Order of two Bloch levels at X in a rectangular lattice with plane group p2mm

A particle in the infinite continuum has H = −∇² + V, with

V = 0.3 C₁ − 0.2 C₂ + 0.1 C₃
C₁ = cos x
C₂ = cos x cos y
C₃ = cos 2y

The coordinates are the phases bᵢ·r of the cell's reciprocal basis, so ∇² = ∂x² + 0.75∂y², with energies in units of ħ²b₁²/2m. Reciprocal vectors G = (h, j) have integer entries, and |G|² = h² + 0.75j².

At Bloch vector k = (1/2, 0), sector A is even under (x, y) → (x, −y), and odd under (−x, y). Sector B is even under (−x, y) and (x, −y). Bound their lowest levels, E_A and E_B, and Δ = E_B − E_A.

Bounds are rounded outwards (lower ones down, upper ones up). Percentages and bounds on Δ come from the printed numbers.

Term by term V ≥ −(0.3×1 + 0.2×1 + 0.1×1) = −0.6, and subdividing the cell proves V ≥ v = −0.451.

Sector A has symmetrized waves of kinetic energy 0.25, 1, 2.25, …, of which eight are needed.

function | kinetic energy t | mean square
f₁ = sin(x/2) | 0.25 | 1/2
f₂ = sin(x/2) cos y | 1 | 1/4
f₃ = sin(3x/2) | 2.25 | 1/2
f₄ = sin(3x/2) cos y | 3 | 1/4
f₅ = sin(x/2) cos 2y | 3.25 | 1/4
f₆ = sin(3x/2) cos 2y | 5.25 | 1/4
f₇ = sin(5x/2) | 6.25 | 1/2
f₈ = sin(5x/2) cos y | 7 | 1/4

C₁f₁ = −(1/2) f₁ + (1/2) f₃
C₂f₁ = −(1/2) f₂ + (1/2) f₄
C₃f₁ = f₅
Vf₁ = −0.15 f₁ + 0.1 f₂ + 0.15 f₃ − 0.1 f₄ + 0.1 f₅
C₁f₃ = (1/2) f₁ + (1/2) f₇
C₂f₃ = (1/2) f₂ + (1/2) f₈
C₃f₃ = f₆
Vf₃ = 0.15 f₁ − 0.1 f₂ + 0.1 f₆ + 0.15 f₇ − 0.1 f₈

So f₁ has energy θ = 0.25 − 0.15 = 0.1, and squared couplings (after normalization) w₂ = 0.1²/2 = 0.005, w₃ = 0.15² = 0.0225, w₄ = 0.1²/2 = 0.005 and w₅ = 0.1²/2 = 0.005. Orthogonal to f₁ and f₃, H ≥ t + v ≥ 1 − 0.451 = 0.549. So E = 0.0736 is a lower bound if the Schur complement of H − E on f₁ and f₃ is nonnegative. Each other function lowers that by at most the product of its couplings over t + v − E, which leaves 1/2 × [[a, b], [b, c]], with
a = 0.0264 − 0.005/0.4754 − 0.005/2.4754 − 0.005/2.7254 ≥ 0.01202
c = 2.1764 − 0.005/0.4754 − 0.005/4.7254 − 0.0225/5.7254 − 0.005/6.4754 ≥ 2.16012
|b| = |0.15 + 0.005/0.4754| ≤ 0.16052
As a > 0 and ac ≥ b², E_A ≥ 0.0736. From above, f₁ + u f₃ has energy (0.1 + 0.3 u + 2.25 u²)/(1 + u²), and u = −0.069 gives E_A ≤ 0.0896.

Sector B starts at t = 0.25, 1, 2.25, …, of which eight are needed.

function | t | mean square
g₁ = cos(x/2) | 0.25 | 1/2
g₂ = cos(x/2) cos y | 1 | 1/4
g₃ = cos(3x/2) | 2.25 | 1/2
g₄ = cos(3x/2) cos y | 3 | 1/4
g₅ = cos(x/2) cos 2y | 3.25 | 1/4
g₆ = cos(3x/2) cos 2y | 5.25 | 1/4
g₇ = cos(5x/2) | 6.25 | 1/2
g₈ = cos(5x/2) cos y | 7 | 1/4

C₁g₁ = (1/2) g₁ + (1/2) g₃
C₂g₁ = (1/2) g₂ + (1/2) g₄
C₃g₁ = g₅
Vg₁ = 0.15 g₁ − 0.1 g₂ + 0.15 g₃ − 0.1 g₄ + 0.1 g₅
C₁g₃ = (1/2) g₁ + (1/2) g₇
C₂g₃ = (1/2) g₂ + (1/2) g₈
C₃g₃ = g₆
Vg₃ = 0.15 g₁ − 0.1 g₂ + 0.1 g₆ + 0.15 g₇ − 0.1 g₈

Here θ = 0.25 + 0.15 = 0.4, and w₂ = 0.1²/2 = 0.005, w₃ = 0.15² = 0.0225, w₄ = 0.1²/2 = 0.005 and w₅ = 0.1²/2 = 0.005. Keeping g₁ and g₃, with E = 0.3608 below 1 − 0.451:
a = 0.0392 − 0.005/0.1882 − 0.005/2.1882 − 0.005/2.4382 ≥ 0.00829
c = 1.8892 − 0.005/0.1882 − 0.005/4.4382 − 0.0225/5.4382 − 0.005/6.1882 ≥ 1.85656
|b| = |0.15 − 0.005/0.1882| ≤ 0.12344
As a > 0 and ac ≥ b², E_B ≥ 0.3608. From above, g₁ + u g₃ has energy (0.4 + 0.3 u + 2.25 u²)/(1 + u²), and u = −0.081 gives E_B ≤ 0.3880.

So far 0.2712 ≤ Δ ≤ 0.3144, which already puts A lower. Now let P project on a sector's n functions of least kinetic energy, listed above or not. Ritz's upper bound ignores the rest. Schur's lower bound keeps the couplings to them, but lowers V to −0.451 among them. Aronszajn's lowers W = V + 0.451 ≥ 0 to WP(PWP)⁻¹PW, and also bounds the second level, which Temple's inequality needs.

sector | n | Ritz (upper) | Schur | Aronszajn | Temple | (upper − best lower)/splitting | time
A | 1 | 0.100 | 0.072 | 0.074 | 0.020 | 8.6% | 6 ms
A | 3 | 0.0827 | 0.0781 | 0.0782 | 0.0683 | 1.5% | 3 ms
A | 7 | 0.078826 | 0.078805 | 0.078806 | 0.078667 | 0.0066% | 3 ms
A | 16 | 0.07880715 | 0.07880714 | 0.07880714 | 0.07880713 | 3.3×10⁻⁶% | 4 ms
B | 1 | 0.400 | 0.354 | 0.357 | 0.191 | 14% | 3 ms
B | 3 | 0.3828 | 0.3792 | 0.3793 | 0.3726 | 1.2% | 3 ms
B | 7 | 0.379988 | 0.379971 | 0.379971 | 0.379860 | 0.0056% | 3 ms
B | 16 | 0.37997233 | 0.37997232 | 0.37997232 | 0.37997231 | 3.3×10⁻⁶% | 4 ms

Hence 0.30116517 ≤ Δ ≤ 0.30116519, and A is lower. Among all the levels at this k (uncertified), E_A is band 1 and E_B is band 2.

First-order perturbation theory gives Δ = 0.3. Second order gives 0.1 − 0.005/0.75 − 0.0225/2 − 0.005/2.75 − 0.005/3 ≈ 0.07860 for A, which is provably too low, by about 0.069% of |Δ|. For B it gives 0.4 − 0.005/0.75 − 0.0225/2 − 0.005/2.75 − 0.005/3 ≈ 0.37860, which is provably too low, by about 0.46% of |Δ|.

Against E_A ≈ 0.07880715, at n = 7 the Ritz value, 0.07882558, is 0.00001843 too high and the Schur bound, 0.07880598, is 0.00000117 too low. The omitted part of the state has mean kinetic energy 7.1 and mean potential −0.04 (uncertified), where the bound assumes −0.451. Giving every omitted function the least of their kinetic energies, 7, makes the Schur bound 0.07880562, which multiplies its error by 1.3. Using the floor −0.6 instead makes the Schur bound 0.07880552, which multiplies its error by 1.4.